Is there a complete gap above band 3 of a hexagonal lattice with plane group p6mm?

An atom in the infinite continuum has H = −∇² + V with

V = −[cos x + cos y + cos(x − y)] − 0.8 [cos(2x − y) + cos(x − 2y) + cos(x + y)] − 0.6 [cos 2x + cos 2y + cos(2x − 2y)].

The coordinates are the phases bᵢ·r of the cell's reciprocal basis, so ∇² = ∂x² + ∂x∂y + ∂y², with energies in units of ħ²b₁²/2m. Reciprocal vectors G = (h, j) have integer entries, and |G|² = h² + hj + j². Bound Δ = min E₄(k) − max E₃(k), over the whole Brillouin zone of the primitive cell.

Bounds are rounded outwards (lower ones down, upper ones up), and squared distances are rounded up. Percentages and bounds on Δ come from the printed numbers, unless marked “before rounding” or “by slope”.

Term by term, V ≥ v = −(1×3 + 0.8×3 + 0.6×3) = −7.2. Treated as separate oscillators (uncertified), the wells give Δ ≈ 0.31.

well at (in units of π) | per primitive cell | V | curvatures κ | quanta √(2κ) | lowest level
(0, 0) | 1 | −7.20 | 8.70, 8.70 | 4.17, 4.17 | −3.03
(0, 1) | 3 | 0 | 0.500, 3.30 | 1.00, 2.57 | 1.79
(2/3, 4/3) | 2 | 0 | 1.05, 1.05 | 1.45, 1.45 | 1.45

Symmetry and time reversal leave 1/12 of the zone, a triangle with corners Γ = (0, 0), M = (1/2, 0) and K = (1/3, 1/3), where |k|² ≤ 1/3. Plane waves up to a cutoff give upper bounds. On the rest H(k) ≥ d(G) = (|G| − |k|max)² − 7.2. If every d exceeds 1.1, subtracting Σ V|G⟩⟨G|V/(d − 1.1) over them (Schur) gives a lower matrix, whose levels below 1.1 are lower bounds at every k. Where a coarse search puts the edges, the two matrices give:

G² up to | waves | least d | E₃ at Γ | E₄ at Γ
3 | 13 | (√4 − 0.577)² − 7.2 ≈ −5.2 | ≤ 0.787, no lower bound | ≤ 0.792, no lower bound
4 | 19 | (√7 − 0.577)² − 7.2 ≈ −2.9 | ≤ 0.359, no lower bound | ≤ 0.790, no lower bound
13 | 55 | (√16 − 0.577)² − 7.2 ≈ 4.5 | [−0.292, −0.212] | [0.698, 0.711]
27 | 97 | (√28 − 0.577)² − 7.2 ≈ 15.0 | [−0.23388, −0.23301] | [0.70690, 0.70704]
49 | 187 | (√52 − 0.577)² − 7.2 ≈ 36.8 | [−0.233470, −0.233468] | [0.706964, 0.706965]

With 187 waves, the symmetry points and corners show that Δ ≤ 0.707 + 0.234 = 0.941:

k | levels for V = 0 | lower bands, roughly | E₃ | E₄
Γ | 0, 1 (×6) | −3.45, −0.23 | [−0.234, −0.233] | [0.706, 0.707]
M | 1/4 (×2), 3/4 (×2) | −3.45, −0.25 | [−0.238, −0.237] | [0.991, 0.992]
K | 1/3 (×3), 4/3 (×3) | −3.45, −0.25 | [−0.248, −0.247] | [1.036, 1.037]

In between, use that H(k) − |k|² is affine in k. Cut the domain into six cells and freeze the three lowest states of each centre. Their top Ritz value is at least E₃ and convex in k, so the corners prove E₃ ≤ −0.193:

corners | top Ritz value there
Γ, (1/4, 0), (1/12, 1/12) | −0.198, −0.210, −0.229
(1/12, 1/12), (1/4, 0), (1/6, 1/6) | −0.222, −0.221, −0.226
(1/6, 1/6), (1/3, 1/12), K | −0.213, −0.219, −0.193
(1/4, 0), M, (1/6, 1/6) | −0.222, −0.196, −0.204
(1/3, 1/12), (5/12, 1/6), K | −0.211, −0.238, −0.216
(1/3, 1/12), M, (5/12, 1/6) | −0.231, −0.224, −0.228

For E₄, cut the domain afresh, and in each cell add to the lower matrix a large multiple of the projector on the centre's three lowest states. That has rank three, so the least eigenvalue μ is still at most E₄. For any point c, μ − |k − c|² is concave in k, so its least value at the corners bounds the whole cell. With rounded entries this gives E₄ ≥ 0.704:

corners | μ there | c | squared distance to c | least difference
Γ, (1/8, 0), (1/24, 1/24) | 0.704, 0.728, 0.714 | Γ | 0, 0.016, 0.006 | 0.704
(1/24, 1/24), (1/8, 0), (1/12, 1/12) | 0.714, 0.729, 0.737 | (1/24, 1/24) | 0, 0.006, 0.006 | 0.714
(1/12, 1/12), (1/4, 0), (1/6, 1/6) | 0.735, 0.793, 0.823 | (1/12, 1/12) | 0, 0.021, 0.021 | 0.735
(1/8, 0), (1/4, 0), (1/12, 1/12) | 0.729, 0.794, 0.736 | (1/8, 0) | 0, 0.016, 0.006 | 0.729
(1/6, 1/6), M, K | 0.819, 0.972, 1.030 | (1/6, 1/6) | 0, 0.084, 0.084 | 0.819
(1/4, 0), M, (1/6, 1/6) | 0.794, 0.989, 0.817 | (1/4, 0) | 0, 0.063, 0.021 | 0.794

Conversely, E₃ ≥ −0.23347 at Γ and E₄ ≤ 0.706965 there too, so Δ ≤ 0.940435. The slack is the distance to that, as a share of its size. Now bisect the worst cell repeatedly, each half keeping its parent's bound if that is better. Here the corner values and distances aren't rounded. For comparison, the last column uses only that √(E + 7.2) has slope at most 1 in k, with at least as many cells.

cells | max E₃ ≤ | min E₄ ≥ | Δ ≥ | slack | time | Δ ≥, by slope
1 + 1 | −0.002 | 0.650 | 0.652 | 31% | 32 ms | −2.693
6 + 6 | −0.193 | 0.704 | 0.897 | 4.6% | 0.2 s | −0.639
24 + 24 | −0.2268 | 0.7069 | 0.9337 | 0.72% | 0.9 s | 0.208
100 + 24 | −0.23329 | 0.70696 | 0.94025 | 0.020% | 1.7 s | 0.624

So 0.94025 ≤ Δ ≤ 0.940435, and the gap is complete. Before rounding, the cutoff's uncertainty in the two levels behind the upper bound makes up under 1% of this interval. Discarding the cells whose bounds rule them out puts the minimum within 0.00029 of Γ, up to symmetry. The oscillator estimate is about 0.33 times the gap.

The same proof at other depths gives:

V scaled by | max E₃ | min E₄ | Δ
0.25 | [0.989, 0.990] | [0.811, 0.812] | [−0.179, −0.177]
0.5 | [0.804, 0.805] | [0.791, 0.792] | [−0.014, −0.012]
0.75 | [0.390, 0.391] | [0.615, 0.616] | [0.224, 0.226]
1 | [−0.23347, −0.23329] | [0.70696, 0.706965] | [0.94025, 0.940435]

The gap opens between 0.5 and 0.75 times this depth.